Local energies for the quantum dimer model on a graph of twelve sites and 16 bonds

The bonds ⟨ij⟩ are 1–2, 1–3, 2–4, 3–4, 3–5, 4–6, 4–7, 5–7, 5–8, 6–9, 7–9, 7–10, 8–10, 8–11, 10–12, 11–12. The states are the coverings of all sites by disjoint bonds. Each way of re-pairing two dimers has amplitude −t, and adds v to the energy of the covering that allows it. Enclose the lowest eigenvalue E₀ for
  (a) t = 2; v = 5
  (b) t = 1; v = −1

Bounds are rounded outwards (lower ones down, upper ones up). Percentages come from the rounded numbers as printed.

(a) No off-diagonal element is positive, so by Perron–Frobenius some ground state is nonnegative and has every symmetry. The amplitudes are ψ₁ on [1–2 3–4 5–7 6–9 8–10 11–12], ψ₂ on [1–2 3–4 5–7 6–9 8–11 10–12], ψ₃ on [1–2 3–4 5–8 6–9 7–10 11–12], ψ₄ on [1–2 3–5 4–6 7–9 8–10 11–12], ψ₅ on [1–2 3–5 4–6 7–9 8–11 10–12], ψ₆ on [1–2 3–5 4–7 6–9 8–10 11–12], ψ₇ on [1–2 3–5 4–7 6–9 8–11 10–12], ψ₈ on [1–3 2–4 5–7 6–9 8–10 11–12], ψ₉ on [1–3 2–4 5–7 6–9 8–11 10–12], ψ₁₀ on [1–3 2–4 5–8 6–9 7–10 11–12]. On the amplitudes, H acts as
  (Hψ)₁ = 20ψ₁ − 2ψ₂ − 2ψ₃ − 2ψ₆ − 2ψ₈
  (Hψ)₂ = −2ψ₁ + 15ψ₂ − 2ψ₇ − 2ψ₉
  (Hψ)₃ = −2ψ₁ + 10ψ₃ − 2ψ₁₀
  (Hψ)₄ = 10ψ₄ − 2ψ₅ − 2ψ₆
  (Hψ)₅ = −2ψ₄ + 10ψ₅ − 2ψ₇
  (Hψ)₆ = −2ψ₁ − 2ψ₄ + 15ψ₆ − 2ψ₇
  (Hψ)₇ = −2ψ₂ − 2ψ₅ − 2ψ₆ + 15ψ₇
  (Hψ)₈ = −2ψ₁ + 15ψ₈ − 2ψ₉ − 2ψ₁₀
  (Hψ)₉ = −2ψ₂ − 2ψ₈ + 10ψ₉
  (Hψ)₁₀ = −2ψ₃ − 2ψ₈ + 10ψ₁₀
The row sums are 12, 9, 6, 6, 6, 9, 9, 9, 6, 6, so E₀ ≥ 6 (Gershgorin).

For any positive ψ, the lowest level is a weighted average of the entry-by-entry ratios Hψ/ψ, as the overlap of ψ with that nonnegative ground state shows. So the least ratio is a lower bound (Barta), while ⟨H⟩ is an upper bound. ψ = (2, 2, 6, 4, 4, 2, 2, 3, 4, 6) gives Hψ = (14, 14, 44, 28, 28, 14, 14, 21, 30, 42), with ratios of about 7, 7, 7.33, 7, 7, 7, 7, 7, 7.5, 7. The least gives E₀ ≥ 7, and ⟨H⟩ = (28 + 28 + 264 + 112 + 112 + 28 + 28 + 63 + 120 + 252)/(4 + 4 + 36 + 16 + 16 + 4 + 4 + 9 + 16 + 36) = 207/29 ≤ 7.1380.

ψ = (27, 28, 69, 84, 84, 38, 38, 37, 45, 73) gives Hψ = (196, 200, 490, 596, 596, 272, 270, 265, 320, 518), with ratios of about 7.26, 7.14, 7.10, 7.10, 7.10, 7.16, 7.11, 7.16, 7.11, 7.10. The least gives E₀ ≥ 149/21 ≥ 7.0952, and ⟨H⟩ = (5292 + 5600 + 33810 + 50064 + 50064 + 10336 + 10260 + 9805 + 14400 + 37814)/(729 + 784 + 4761 + 7056 + 7056 + 1444 + 1444 + 1369 + 2025 + 5329) ≤ 7.1084.

Hence 7.0952 ≤ E₀ ≤ 7.1084, a gap of 0.46% of the trial energy's depth below the best unsymmetrized configuration (at 10). Numerically (uncertified) E₀ ≈ 7.1081, so the lower bound has 98% of the slack.

(b) Now
  (Hψ)₁ = −4ψ₁ − ψ₂ − ψ₃ − ψ₆ − ψ₈
  (Hψ)₂ = −ψ₁ − 3ψ₂ − ψ₇ − ψ₉
  (Hψ)₃ = −ψ₁ − 2ψ₃ − ψ₁₀
  (Hψ)₄ = −2ψ₄ − ψ₅ − ψ₆
  (Hψ)₅ = −ψ₄ − 2ψ₅ − ψ₇
  (Hψ)₆ = −ψ₁ − ψ₄ − 3ψ₆ − ψ₇
  (Hψ)₇ = −ψ₂ − ψ₅ − ψ₆ − 3ψ₇
  (Hψ)₈ = −ψ₁ − 3ψ₈ − ψ₉ − ψ₁₀
  (Hψ)₉ = −ψ₂ − ψ₈ − 2ψ₉
  (Hψ)₁₀ = −ψ₃ − ψ₈ − 2ψ₁₀
The row sums are −8, −6, −4, −4, −4, −6, −6, −6, −4, −4, so E₀ ≥ −8.

ψ = (3, 2, 1, 1, 1, 2, 2, 2, 1, 1) gives Hψ = (−19, −12, −6, −5, −5, −12, −11, −11, −6, −5), with ratios of about −6.33, −6, −6, −5, −5, −6, −5.5, −5.5, −6, −5. The least gives E₀ ≥ −19/3 ≥ −6.3334, and ⟨H⟩ = (−57 − 24 − 6 − 5 − 5 − 24 − 22 − 22 − 6 − 5)/(9 + 4 + 1 + 1 + 1 + 4 + 4 + 4 + 1 + 1) = −88/15 ≤ −5.8666.

ψ = (10, 6, 3, 2, 2, 6, 5, 5, 3, 2) gives Hψ = (−60, −36, −18, −12, −11, −35, −29, −30, −17, −12), with ratios of about −6, −6, −6, −6, −5.5, −5.83, −5.8, −6, −5.67, −6. The least gives E₀ ≥ −6, and ⟨H⟩ = (−600 − 216 − 54 − 24 − 22 − 210 − 145 − 150 − 51 − 24)/(100 + 36 + 9 + 4 + 4 + 36 + 25 + 25 + 9 + 4) = −374/63 ≤ −5.9365.

Hence −6 ≤ E₀ ≤ −5.9365, a gap of 3.3% of the trial energy's depth below the best unsymmetrized configuration (at −4). Numerically E₀ ≈ −5.9416, so the lower bound has 92% of the slack.